A band-filling lower bound for the infinite-U Hubbard model on the star lattice at n = 1/2

Spin-½ electrons move on an infinite two-dimensional lattice with sites A, B, C, D, E and F in each cell, and the operators c are projected so that no site is doubly occupied. Each cell's bonds, with the far end's cell offset in brackets, are of two types:
  α (in triangles): A–B, A–C, B–C, D–E, D–F, E–F
  β (between triangles): A–D, E–B(1,0), F–C(0,1)
Each site has three bonds.

  H = −Σ_bonds t T_ij,

with T_ij = Σ_σ (c†_iσ c_jσ + h.c.) and n_i = n_i↑ + n_i↓. Here t = −1. There are n = 1/2 electrons per site, or 3 per cell, and e is the ground-state energy per site. How well does Pauli's principle for the projected operators bound e?

Bounds are rounded outwards (lower ones down, upper ones up), and a tiny safety margin can shift even round values. Gaps and percentages come from the printed numbers.

All sites are equivalent, so a ground state averaged over lattice symmetries and spin rotations has ⟨n_iσ⟩ = 1/4. The projected operators obey {c_iσ, c†_jσ} = δ_ij (1 − n_i,−σ), so a level ε of the hopping matrix holds at most 3/4 of an electron of each spin. For any μ,
  e ≥ 0.5μ + 2 avg f(ε), with f = min(0, τ) and τ = (3/4)(ε − μ),
where avg is the mean over the levels.

At wave vector k the levels solve ε⁶ − 9ε⁴ − 4ε³ + (18 − 2 cos k₁ − 2 cos k₂ − 2 cos(k₁ − k₂))ε² + (12 − 4 cos k₁ − 4 cos k₂ − 4 cos(k₁ − k₂))ε = 0. Let w sum the products of t over the walks of j steps from A to each site. By j:
    1: −1 on B, C, D. Σw² = 3.
    2: 3 on A; 1 on E(−1,0), F(0,−1), B, C, E, F. Σw² = 15.
    3: −5 on B, C, D; −2 on A; −1 on D(−1,0), E(−1,0), F(−1,0), D(0,−1), E(0,−1), F(0,−1), E, F, C(0,1), B(1,0). Σw² = 89.
    4: 15 on A; 8 on B, C; 7 on E(−1,0), F(0,−1), E, F; 4 on D; 2 on D(−1,0), F(−1,0), D(0,−1), E(0,−1); 1 on A(−1,0), C(−1,1), A(0,−1), A(0,1), B(0,1), C(0,1), B(1,−1), A(1,0), B(1,0), C(1,0). Σw² = 591.
    5: −30 on B, C; −29 on D; −20 on A; −12 on 4 sites; −10 on 4 sites; −9 on C(0,1), B(1,0); −2 on 8 sites; −1 on 12 sites. Σw² = 4223.
    6: 89 on A; 62 on B, C; 50 on 4 sites; 44 on D; 24 on 4 sites; 16 on C(0,1), B(1,0); 12 on 8 sites; 3 on 8 sites; 2 on 6 sites; 1 on 12 sites. Σw² = 31621.
The moment M_j = avg ε^j is (−1)^j w at the start, and M_2j = Σw². These and longer walks give M_1 = 0, M_2 = 3, M_3 = 2, M_4 = 15, M_5 = 20, M_6 = 89, M_7 = 168 and M_8 = 591.

A site's |t| add up to 3, so x = ε/3 lies in [−1, 1], and any polynomial p(x) ≤ f there gives a bound. It suffices that p ≤ 0 and p ≤ τ, which exact root isolation confirms. The mean of x^j is M_j/3^j.
  μ = −0.6: τ = 0.75ε + 0.45, p = −0.92x² + 0.757x − 0.156, and −0.3 + 2(−0.156 − 0.92 × 1/3) gives e ≥ −1.2254.
  μ = −1.3: τ = 0.75ε + 0.975, p = −0.687x⁴ + 1.018x³ − 0.293x² − 0.062x − 0.003, and −0.65 + 2(−0.003 − 0.293 × 1/3 + 1.018 × 2/27 − 0.687 × 5/27) gives e ≥ −0.9550.
  μ = −1.5: τ = 0.75ε + 1.125, p = −0.502x⁶ + 1.194x⁵ − 0.893x⁴ + 0.144x³ + 0.071x² − 0.013x − 0.004, and −0.75 + 2(−0.004 + 0.071 × 1/3 + 0.144 × 2/27 − 0.893 × 5/27 + 1.194 × 20/243 − 0.502 × 89/729) gives e ≥ −0.9462.
For the last, with each entry rounded from its exact value:
ε | τ | f | p
−3 | −1.125 | −1.125 | −2.653
−2.25 | −0.563 | −0.563 | −0.670
−1.5 | 0 | 0 | −0.099
−0.75 | 0.563 | 0 | −0.003
0 | 1.125 | 0 | −0.004
0.75 | 1.688 | 0 | −0.003
1.5 | 2.250 | 0 | −0.001
2.25 | 2.813 | 0 | −0.002
3 | 3.375 | 0 | −0.003

Upper bounds come from trial states. Uncorrelated sites, filled at random, have energy 0. A Fermi sea with one fixed spin direction on each site (a net spin of 0.25 per site) gives e ≤ −0.7412. Separate strips holding 17/18 of the bonds, in matrix-product states of bond dimension 20, give e ≤ −0.7044. A gap is the distance from a lower bound to −0.7412, relative to the energy 0.7412 gained over the uncorrelated sites.

Higher degrees use longer walks:
highest degree allowed | μ | lower bound | gap | seconds
2 | −0.6 | −1.2254 | 65% | <0.1
4 | −1.3 | −0.9550 | 29% | <0.1
6 | −1.5 | −0.9462 | 28% | <0.1
8 | −1.42 | −0.9400 | 27% | 0.1
12 | −1.3 | −0.9260 | 25% | 0.1
16 | −1.33 | −0.9250 | 25% | 0.2
24 | −1.29 | −0.9235 | 25% | 0.4

Without the projection, the degree-24 bound on the free band is −0.9737, a gap of 31%. The table's last row closes 22% of that.

Anderson's bound instead spreads one cell of H − μN over equivalent terms of an operator h on the sites A00 B00 C00 D00 E00 F00, numbered from 1, and takes its lowest level over all particle numbers. Sites are named by position, so B10 is site B of cell (1,0). The best weights, at μ = −0.33, round to
  h = 4.94(T_12 + T_13 + T_45 + T_46)/4 + 1.06(T_23 + T_56)/2 + 3 T_14 + 0.17(n_1 + n_4)/2 + 1.81(n_2 + n_3 + n_5 + n_6)/4.
With 0, 1, 2, … electrons the lowest levels are about 0.00, −3.58, −3.736, −3.738, −3.743, −2.09, 1.98. The proved minimum gives e ≥ [−3.7430 − 0.33 × 3]/6 ≥ −0.7889. A separate certificate, not shown, has less rounded coefficients, and its own minimum over all particle numbers gives −0.7882.
Below, n varies, and new upper bounds are from mean-field states.
n | no projection | degree 24 | cluster | upper bound
1/8 | −0.2535 | −0.2533 | −0.2501 | −0.2499
1/4 | −0.5028 | −0.5018 | −0.5001 | −0.4857
1/2 | −0.9737 | −0.9235 | −0.7882 | −0.7412
3/4 | −1.3263 | −0.9349 | −0.6597 | −0.6157
7/8 | −1.4334 | −0.6355 | −0.3751 | −0.3445
The cluster beats the degree-24 bound in every row.

Result: −0.7882 ≤ e ≤ −0.7412, a gap of 6.3%. The lower bound comes from the separate certificate for the cluster.